A few dressed operators in place of all of T1 and T2: three As–Cl σ bonds and two lone pairs of the molecule Cl[As](Cl)Cl with its Cl1–As, As–Cl3 and As–Cl4 bonds stretched to 2.85 Å

The molecule AsCl₃ (SMILES Cl[As](Cl)Cl, with its heavy atoms numbered from the left), with its Cl1–As, As–Cl3 and As–Cl4 bonds stretched from 2.14 to 2.85 Å. We keep 10 electrons in 8 atom-centred combinations of RHF/def2-SVP orbitals, and freeze the other 74. They are 1 = p(Cl1), 2 = p′(Cl1), 3 = p(Cl1→As), 4 = p(As→Cl1), 5 = p(As→Cl3), 6 = p(Cl3→As), 7 = p(As→Cl4), 8 = p(Cl4→As).

H = Σ h_pq E_pq + ½ Σ (pq|rs)(E_pq E_rs − δ_qr E_ps), where E_pq = a_p†a_q + b_p†b_q, and a and b annihilate up and down electrons. Our bounds are for this finite model, defined by these rounded integrals, with h_pq = h_qp, (pq|rs) = (qp|rs) = (rs|pq) and all others zero. Repulsion integrals under 2 were replaced by their mean field. All energies are in millihartree.
h11 = −3212, h22 = −3213, h33 = −3329, h44 = −2479, h55 = −2363, h66 = −2019, h77 = −2362, h88 = −2019, h13 = −5, h14 = −3, h15 = −11, h16 = 1, h17 = −14, h18 = 1, h23 = 1, h25 = 14, h26 = −2, h27 = −11, h28 = 1, h34 = −117, h35 = 1, h36 = −1, h37 = 1, h38 = −1, h45 = −26, h47 = −26, h56 = −106, h57 = −17, h68 = −1, h78 = −106
(11|11) = 531, (11|22) = 472, (11|33) = 474, (11|44) = 203, (11|55) = 173, (11|66) = 127, (11|77) = 173, (11|88) = 127, (22|22) = 531, (22|33) = 474, (22|44) = 203, (22|55) = 173, (22|66) = 127, (22|77) = 173, (22|88) = 127, (33|33) = 548, (33|44) = 237, (33|55) = 193, (33|66) = 135, (33|77) = 193, (33|88) = 135, (44|44) = 406, (44|55) = 355, (44|66) = 194, (44|77) = 355, (44|88) = 194, (55|55) = 408, (55|66) = 237, (55|77) = 355, (55|88) = 194, (66|66) = 550, (66|77) = 194, (66|88) = 135, (77|77) = 408, (77|88) = 237, (88|88) = 550
(12|12) = 30, (13|13) = 33, (23|23) = 33, (34|34) = 7, (45|45) = 25, (47|47) = 25, (56|56) = 7, (57|57) = 25, (78|78) = 7
(11|34) = 2, (11|45) = 2, (11|47) = 2, (22|34) = 2, (22|45) = 2, (22|47) = 2, (33|34) = 9, (33|45) = 3, (33|47) = 3, (44|34) = 10, (44|45) = 3, (44|47) = 3, (55|25) = 2, (55|34) = 2, (55|45) = 3, (55|56) = 10, (55|57) = 3, (66|13) = 2, (66|14) = 2, (66|23) = −3, (66|24) = −3, (66|45) = 3, (66|56) = 9, (66|57) = 3, (77|17) = −2, (77|27) = −2, (77|34) = 2, (77|47) = 3, (77|57) = 3, (77|78) = 10, (88|13) = 3, (88|14) = 2, (88|23) = 3, (88|24) = 2, (88|47) = 3, (88|57) = 3, (88|78) = 9
(13|45) = 2, (13|47) = 3, (23|45) = −3, (23|47) = 2

Can we bound the energy E of the lowest singlet to within 0.3 with a few well-chosen sums of cubic operators? The variational 2-RDM (two-electron reduced density matrix) lower bound, or bootstrap, is a semidefinite program. Its unknowns are the one- and two-body moments (expectation values), and it minimizes ⟨H⟩ under conditions that the true state meets. The moments that it finds, the minimizer, need not be those of any state. They can be taken real, and averaged over spin rotations. We start with the sum rules ⟨N⟩ = 10, ⟨E_pq N⟩ = 10⟨E_pq⟩ and ⟨S²⟩ = 0, and with ⟨O†O⟩ ≥ 0 for every O that removes two electrons (the P condition), adds two (Q) or moves one (G). The three-index conditions T1 and T2 are large, so we impose them only on a few chosen operators, such as eigenvectors of their matrices at the current minimizer. Each can give a separate inequality, or a row of a small matrix, which covers their combinations too. At each step we try further conditions, shortlist them by their results, and from that list keep the cheapest that meets the target, or else the cheapest that gains at least nine tenths as much as the best.

For orbital 1, say, α1 = a1†a1, β1 = b1†b1, α1′ = 1 − α1, n1 = E11, m1 = 2 − n1, q1 = n1 − 1, S1 is its spin, and s1 projects on single occupation. A configuration lists the number of electrons in each orbital. The upper bound comes from a trial state, here the lowest singlet eigenvector, at −16555.088. Its main configurations, with their weights rounded down, are 22111111 28.2%, 22111102 13.3%, 22110211 13.2%, 22201111 12.7%, 22110202 4.6%, 22201102 4.4%. Numbers are computed in floating point unless they are called proved. Proved bounds are rounded outwards. Unproved energies and gains can be off by 1 in their last digit, as we round them so that they add up. Working uses the printed numbers, an expectation value given without working uses the unrounded moments, and a 0 may be a small number rounded.

Step 1. P, Q and G give −16560.033, which leaves a gap of 4.945. We show a few of the moments, rounded, in units of 10⁻⁴. We mostly pick ones that differ a lot from the trial state's, or that a test below depends on.
moment | meaning | trial state | minimizer
S3·S6 | spin correlation of p(Cl1→As) and p(Cl3→As) | 311 | 513
S3·S8 | spin correlation of p(Cl1→As) and p(Cl4→As) | 310 | 509
S4·S5 | spin correlation of p(As→Cl1) and p(As→Cl3) | 317 | 522
S4·S6 | spin correlation of p(As→Cl1) and p(Cl3→As) | −351 | −557
S4·S7 | spin correlation of p(As→Cl1) and p(As→Cl4) | 315 | 517
E52 | an electron from p′(Cl1) to p(As→Cl3) | −1115 | −1204
E71 | an electron from p(Cl1) to p(As→Cl4) | 1080 | 1164
Against the trial state, the minimizer changes the terms of H that move no electrons by −8.34. Among the others, it saves most on moving an electron from p′(Cl1) to p(As→Cl3) (−0.27), then an electron from p(Cl1) to p(As→Cl4) (−0.26), then a pair from p(As→Cl3) to p(As→Cl4) (−0.24).

Erdahl's T1 condition is ⟨O†O + OO†⟩ ≥ 0 for any sum O of products of three annihilators. The three-body terms cancel. T2 is like T1, but for products of a creator followed by two annihilators.
We count one eigenvector for each spin multiplet, and mark the quartets with a star. T1's lowest eigenvalues are −116, −108, −103, −100, −96, −87, −86, −77, −75, −66. T2's lowest eigenvalues are −196, −191, −187, −167, −160, −158, −155, −148, −145, −134. The lowest eigenvector of T2 begins 0.36 a5†b5a4 − 0.34 a7†b7a4 + 0.23 a6†b5a3 − 0.22 a8†b7a3 + 0.20 b5†b5b4. These terms carry 39% of its weight, and on their own give ⟨O†O + OO†⟩ = 330, so the small terms are what makes it negative.

To find the numbered tests, we scan thousands of simple three-index inequalities at the minimizer, and pick a few that it breaks, favouring short ones with a large estimated gain.

(1) This tests the spins and occupations of p(Cl1→As), p(As→Cl1) and p(Cl3→As) with the T2 operators u = b3†a3a4, v = b6†a4a6 and w = b8†a4a8, writing (u,v) for ⟨u†v + vu†⟩.
(u,u) = ⟨α3β3′α4 + α3′β3α4′⟩ = ⟨½ s3 + ⅔ S3·S4⟩ = ½(6599) + ⅔(−4903) ≈ 31
(v,v) = ⟨α4α6β6′ + α4′α6′β6⟩ = ⟨½ s6 + ⅔ S4·S6⟩ = ½(6776) + ⅔(−557) ≈ 3017
(w,w) = ⟨α4α8β8′ + α4′α8′β8⟩ = ⟨½ s8 + ⅔ S4·S8⟩ = ½(6766) + ⅔(−552) = 3015
(u,v) = ⟨a3†b6†b3a6⟩ = ⟨−⅔ S3·S6⟩ = −⅔(513) = −342
(u,w) = ⟨a3†b8†b3a8⟩ = ⟨−⅔ S3·S8⟩ = −⅔(509) ≈ −339
(v,w) = ⟨−a6†b8†b6a8⟩ = ⟨⅔ S6·S8⟩ = ⅔(458) ≈ 305
For O = 11u + v + w, (O,O) = 121(31) + 3017 + 3015 + 22(−342) + 22(−339) + 2(305) = −4589, which is impossible. The trial state gives 3683. Mixing in 4589/8272 ≈ 55% of the trial state would repair it, so alone it can close at most that much of the gap.

T2′ extends T2 by letting each of its two squares add its own single annihilators, on any of the same orbitals, to O. Three sets in braces give the orbitals for each of O's three factors. Eigenvectors halfway to the trial state are taken at the mean of its moments and the minimizer's.
A condition's cost is its number of Lagrange multipliers: one for an equation or inequality, and r(r + 1)/2 for each spin block with r rows, which makes 6304 for P, Q and G. Its gain is the rise in the bound when we add it and solve again.
To search for good orbitals for a type of condition, we estimate the gains of many choices, solve with up to three of the most promising, and list the best. Other candidates may just take the orbitals of a numbered test. In all we solve with 12 conditions, and list 11.
condition | cost | gain
(1) alone | 1 | 0.305
8 lowest T1 eigenvectors as separate inequalities | 8 | 1.486
8 lowest T2 eigenvectors as separate inequalities | 8 | 1.784
8 lowest T1 eigenvectors as one matrix | 36 | 1.620
8 lowest T1 eigenvectors halfway to the trial state as one matrix | 36 | 1.945
8 lowest T2 eigenvectors as one matrix | 36 | 1.957
8 lowest T2 eigenvectors halfway to the trial state as one matrix | 36 | 2.246
16 lowest T2 eigenvectors as one matrix | 121 | 2.046
16 lowest T1 eigenvectors as one matrix | 136 | 1.800
T2 on {5,6}†{7,8}{1,7,8} | 157 | 0.391
T2′ on the commutators [H, a_p] | 300 | 0.000
We keep the 8 lowest T2 eigenvectors halfway to the trial state as one matrix, and the gap falls to 2.699.

Step 2.
moment | meaning | trial state | minimizer
m2 | holes in p′(Cl1) | 211 | 322
s4 | p(As→Cl1) singly occupied | 6633 | 6646
q3q4 | excess electrons in p(Cl1→As) times excess electrons in p(As→Cl1) | −3342 | −3366
S4·S8 | spin correlation of p(As→Cl1) and p(Cl4→As) | −348 | −420
E52 | an electron from p′(Cl1) to p(As→Cl3) | −1115 | −1257

T1's lowest eigenvalues are −56, −47, −42, −38, −35, −33, −26, −25, −24, −23. T2's lowest eigenvalues are −75, −74, −70, −69, −64, −62, −60, −59, −58, −56*.

(2) This tests the amplitude for moving two electrons from p(As→Cl1) to p(Cl1→As) and p(As→Cl4) with the T1 operators u = a3a4b4, v = a3b3a5 and w = a3b3a7.
(u,u) = ⟨α3α4β4 + α3′α4′β4′⟩ = ⟨½ − ½ s4 + ½ q3q4⟩ = 5000 − ½(6646) + ½(−3366) = −6, which is already impossible
(v,v) = ⟨α3β3α5 + α3′β3′α5′⟩ = ⟨½ − ½ s3 + ½ q3q5⟩ = 5000 − ½(6560) + ½(−185) = 1627.5
(w,w) = ⟨α3β3α7 + α3′β3′α7′⟩ = ⟨½ − ½ s3 + ½ q3q7⟩ = 5000 − ½(6560) + ½(−181) = 1629.5
(u,v) = ⟨−a5†b3†b4a4⟩ = ⟨−½ E34E54⟩ = −½(134) = −67
(u,w) = ⟨−a7†b3†b4a4⟩ = ⟨−½ E34E74⟩ = −½(148) = −74
(v,w) = ⟨−a7†a5 + a7†a5α3 + a7†a5β3⟩ = ⟨½ E75q3⟩ = ½(58) = 29
For O = 20u + v + w, (O,O) = 400(−6) + 1627.5 + 1629.5 + 40(−67) + 40(−74) + 2(29) = −4725, which is impossible. The trial state gives 2577.

We solve with 11 conditions, and list 10.
condition | cost | gain
(2) with any coefficients | 6 | 0.045
8 lowest T1 eigenvectors as separate inequalities | 8 | 0.203
8 lowest T2 eigenvectors as separate inequalities | 8 | 0.261
16 lowest T1 eigenvectors as separate inequalities | 16 | 0.213
8 lowest T1 eigenvectors as one matrix | 36 | 0.256
8 lowest T1 eigenvectors halfway to the trial state as one matrix | 36 | 0.393
8 lowest T2 eigenvectors as one matrix | 36 | 0.337
16 lowest T2 eigenvectors as one matrix | 108 | 0.410
8 lowest T2 eigenvectors in one matrix with those kept | 136 | 0.385
T1 on {4,8}{3,4,7}{3,7,8} | 181 | 0.082
We keep the 8 lowest T1 eigenvectors halfway to the trial state as one matrix, and the gap falls to 2.306.

Step 3.
moment | meaning | trial state | minimizer
s4 | p(As→Cl1) singly occupied | 6633 | 6642
q3q4 | excess electrons in p(Cl1→As) times excess electrons in p(As→Cl1) | −3342 | −3361
S5·S8 | spin correlation of p(As→Cl3) and p(Cl4→As) | −354 | −286
S6·S7 | spin correlation of p(Cl3→As) and p(As→Cl4) | −353 | −288
E52 | an electron from p′(Cl1) to p(As→Cl3) | −1115 | −1222

T1's lowest eigenvalues are −35, −29, −29, −25, −23, −21, −20, −18, −16, −14. T2's lowest eigenvalues are −58, −53, −51, −50, −50, −46, −44, −43, −42, −40. The lowest eigenvector of T2 begins 0.28 b4†b4b3 + 0.24 a3†b4a4 + 0.19 a6†b5a4 + 0.19 b3†b4b3 − 0.19 a4†b4a4. These terms carry 24% of its weight, and on their own give ⟨O†O + OO†⟩ = 1131.

(3) This tests the amplitude for moving two electrons from p(As→Cl1) to p(Cl1→As) and p(As→Cl4) with the T1 operators u = a3a4b4, v = a3b3a7 and w = a4b4a5.
(u,u) = ⟨α3α4β4 + α3′α4′β4′⟩ = ⟨½ − ½ s4 + ½ q3q4⟩ = 5000 − ½(6642) + ½(−3361) = −1.5, which is already impossible
(v,v) = ⟨α3β3α7 + α3′β3′α7′⟩ = ⟨½ − ½ s3 + ½ q3q7⟩ = 5000 − ½(6575) + ½(−187) = 1619
(w,w) = ⟨α4β4α5 + α4′β4′α5′⟩ = ⟨½ − ½ s4 + ½ q4q5⟩ = 5000 − ½(6642) + ½(181) = 1769.5
(u,v) = ⟨−a7†b3†b4a4⟩ = ⟨−½ E34E74⟩ = −½(156) = −78
(u,w) = ⟨−a5†a3 + a5†a3α4 + a5†a3β4⟩ = ⟨½ E53q4⟩ = ½(−154) = −77
(v,w) = 0
For O = 20u + v + w, (O,O) = 400(−1.5) + 1619 + 1769.5 + 40(−78) + 40(−77) + 2(0) = −3411.5, which is impossible. The trial state gives 2615. So alone it can close at most 3411.5/6026.5 ≈ 57% of the gap.

condition | cost | gain
lowest T1 eigenvector | 1 | 0.042
(3) alone | 1 | 0.015
8 lowest T1 eigenvectors as separate inequalities | 8 | 0.117
8 lowest T2 eigenvectors as separate inequalities | 8 | 0.218
8 lowest T2 eigenvectors halfway to the trial state as one matrix | 29 | 0.377
8 lowest T1 eigenvectors as one matrix | 36 | 0.141
8 lowest T2 eigenvectors as one matrix | 36 | 0.299
T1 on {6,8}{7,8}{5,6,7} | 130 | 0.024
8 lowest T1 eigenvectors in one matrix with those kept | 136 | 0.223
8 lowest T2 eigenvectors in one matrix with those kept | 136 | 0.338
T2′ on the commutators [H, a_p] | 300 | 0.000
We keep the 8 lowest T2 eigenvectors halfway to the trial state as one matrix, and the gap falls to 1.929.

Step 4.
moment | meaning | trial state | minimizer
s6 | p(Cl3→As) singly occupied | 6718 | 6744
S5·S8 | spin correlation of p(As→Cl3) and p(Cl4→As) | −354 | −292
S6·S7 | spin correlation of p(Cl3→As) and p(As→Cl4) | −353 | −303
E71 | an electron from p(Cl1) to p(As→Cl4) | 1080 | 1148
E65m5 | an electron from p(As→Cl3) to p(Cl3→As), times holes in p(As→Cl3) | 5945 | 5911
Against the trial state, the minimizer changes the terms of H that move no electrons by −3.37. Among the others, it saves most on moving an electron from p(Cl1) to p(As→Cl4) (−0.21), then an electron from p′(Cl1) to p(As→Cl3) (−0.20), then an electron from p′(Cl1) to p(As→Cl4) (−0.15).

T1's lowest eigenvalues are −42, −34, −32, −31, −26, −23, −22, −22, −17, −14. T2's lowest eigenvalues are −64, −59, −54, −51, −49, −47, −46, −45, −42, −40. The lowest eigenvector of T2 begins 0.28 b3†b8b7 + 0.23 a3†a8b7 + 0.23 a3†b8a8 − 0.20 a3†b7a7 − 0.18 a3†b4a4. These terms carry 26% of its weight, and on their own give ⟨O†O + OO†⟩ = 146.

(4) This tests the amplitude for moving an electron from p(As→Cl3) to p(Cl3→As) with the T1 operators u = a5a6b6, v = a5b5a6 and w = a3a5b5.
(u,u) = ⟨α5α6β6 + α5′α6′β6′⟩ = ⟨½ − ½ s6 + ½ q5q6⟩ = 45
(v,v) = ⟨α5β5α6 + α5′β5′α6′⟩ = ⟨½ − ½ s5 + ½ q5q6⟩ = 69
(w,w) = ⟨α3α5β5 + α3′α5′β5′⟩ = ⟨½ − ½ s5 + ½ q3q5⟩ = 1547
(u,v) = ⟨b6†b5 − b6†b5α5 − b6†b5α6⟩ = ⟨−½ E65n6 + ½ E65m5⟩ = −58
(u,w) = ⟨−a6†b6†b5a3⟩ = ⟨−½ E63E65⟩ = 35
(v,w) = ⟨−a6†a3 + a6†a3α5 + a6†a3β5⟩ = ⟨½ E63q5⟩ = 50
For O = 17u + 14v − w, (O,O) = 289(45) + 196(69) + 1547 + 476(−58) − 34(35) − 28(50) = −2122, which is impossible. The trial state gives 1944.

We solve with 11 conditions, and list 10.
condition | cost | gain
lowest T1 eigenvector | 1 | 0.051
(4) with any coefficients | 6 | 0.006
8 lowest T1 eigenvectors as separate inequalities | 8 | 0.083
8 lowest T2 eigenvectors as separate inequalities | 8 | 0.108
16 lowest T2 eigenvectors as separate inequalities | 16 | 0.128
8 lowest T1 eigenvectors as one matrix | 36 | 0.099
8 lowest T2 eigenvectors as one matrix | 36 | 0.127
T1 on {5}{5,6}{2,4,6,7} | 72 | 0.018
8 lowest T1 eigenvectors in one matrix with those kept | 136 | 0.148
8 lowest T2 eigenvectors in one matrix with those kept | 277 | 0.217
We keep the 8 lowest T2 eigenvectors in one matrix with those kept, and the gap falls to 1.712.

Step 5.
moment | meaning | trial state | minimizer
S5·S8 | spin correlation of p(As→Cl3) and p(Cl4→As) | −354 | −279
S6·S7 | spin correlation of p(Cl3→As) and p(As→Cl4) | −353 | −281
S6·S8 | spin correlation of p(Cl3→As) and p(Cl4→As) | 314 | 254
E52 | an electron from p′(Cl1) to p(As→Cl3) | −1115 | −1167
E71 | an electron from p(Cl1) to p(As→Cl4) | 1080 | 1124

T1's lowest eigenvalues are −20, −18, −17, −15, −15, −12, −11, −10, −9.1, −8.5. T2's lowest eigenvalues are −33, −32, −29, −28, −28, −26, −26, −25, −24, −23. The lowest eigenvector of T2 begins 0.27 b5†b4b3 − 0.21 b7†b4b3 + 0.20 b7†b6b5 + 0.18 b5†b5b4 − 0.18 b3†b6b5. These terms carry 22% of its weight, and on their own give ⟨O†O + OO†⟩ = 140.

Braces limit O to some orbitals.
We solve with 10 conditions, and list 9.
condition | cost | gain
lowest T1 eigenvector | 1 | 0.034
8 lowest T1 eigenvectors as separate inequalities | 8 | 0.072
8 lowest T2 eigenvectors as separate inequalities | 8 | 0.129
8 lowest T1 eigenvectors as one matrix | 36 | 0.087
8 lowest T2 eigenvectors as one matrix | 36 | 0.154
8 lowest T2 eigenvectors halfway to the trial state as one matrix | 36 | 0.220
8 lowest T1 eigenvectors in one matrix with those kept | 136 | 0.125
T1 on {3,4,7,8} | 220 | 0.010
8 lowest T2 eigenvectors in one matrix with those kept | 497 | 0.254
We keep the 8 lowest T2 eigenvectors in one matrix with those kept, and the gap falls to 1.458.

Step 6.
moment | meaning | trial state | minimizer
S5·S8 | spin correlation of p(As→Cl3) and p(Cl4→As) | −354 | −315
S6·S7 | spin correlation of p(Cl3→As) and p(As→Cl4) | −353 | −311
S6·S8 | spin correlation of p(Cl3→As) and p(Cl4→As) | 314 | 271
E71 | an electron from p(Cl1) to p(As→Cl4) | 1080 | 1126
E74² | a pair from p(As→Cl1) to p(As→Cl4) | −19 | −61

T1's lowest eigenvalues are −15, −14, −12, −9.7, −7.8, −7.5, −7.0, −6.0, −5.2, −3.1*. T2's lowest eigenvalues are −23, −22, −21, −20, −19, −18, −18, −18, −17, −17. The lowest eigenvector of T2 begins 0.28 a7†b8a8 − 0.18 a7†b8a5 − 0.18 b5†b8b7 − 0.17 a8†b6a6 − 0.17 b3†b4b3. These terms carry 20% of its weight, and on their own give ⟨O†O + OO†⟩ = 513.

condition | cost | gain
lowest T1 eigenvector | 1 | 0.020
8 lowest T1 eigenvectors as separate inequalities | 8 | 0.039
8 lowest T2 eigenvectors as separate inequalities | 8 | 0.087
8 lowest T1 eigenvectors as one matrix | 36 | 0.055
8 lowest T2 eigenvectors as one matrix | 36 | 0.106
8 lowest T2 eigenvectors halfway to the trial state as one matrix | 36 | 0.199
8 lowest T1 eigenvectors in one matrix with those kept | 136 | 0.072
8 lowest T2 eigenvectors in one matrix with those kept | 781 | 0.190
We keep the 8 lowest T2 eigenvectors halfway to the trial state as one matrix, and the gap falls to 1.259.

We stop here, at our limit of six steps.

These six additions cost 911, and fall short of the target. Leaving out each addition in turn would lose 0.000, 0.165, 0.000, 0.000, 0.379 and 0.199. For comparison, P, Q and G would leave 1.813 with all of T1 at a cost of 15792, or 0.305 with all of T2′ at a cost of 164856.

For the conditions that we kept, the Lagrange multipliers write H as a constant plus terms with nonnegative expectation values (a sum-of-squares certificate, too long to print). Rounding them and the trial state, checking in exact arithmetic and rounding the result outwards proves −16556.348 ≤ E ≤ −16555.088.
Evaluating the certificate in the trial state shows where the remaining gap is, rounded so as to add up: 0.022 in P, 0.105 in Q, 0.603 in G, 0.065 in step 2's addition, 0.023 in step 4's addition, 0.368 in step 5's addition and 0.073 in step 6's addition. The other conditions have under 0.001 each.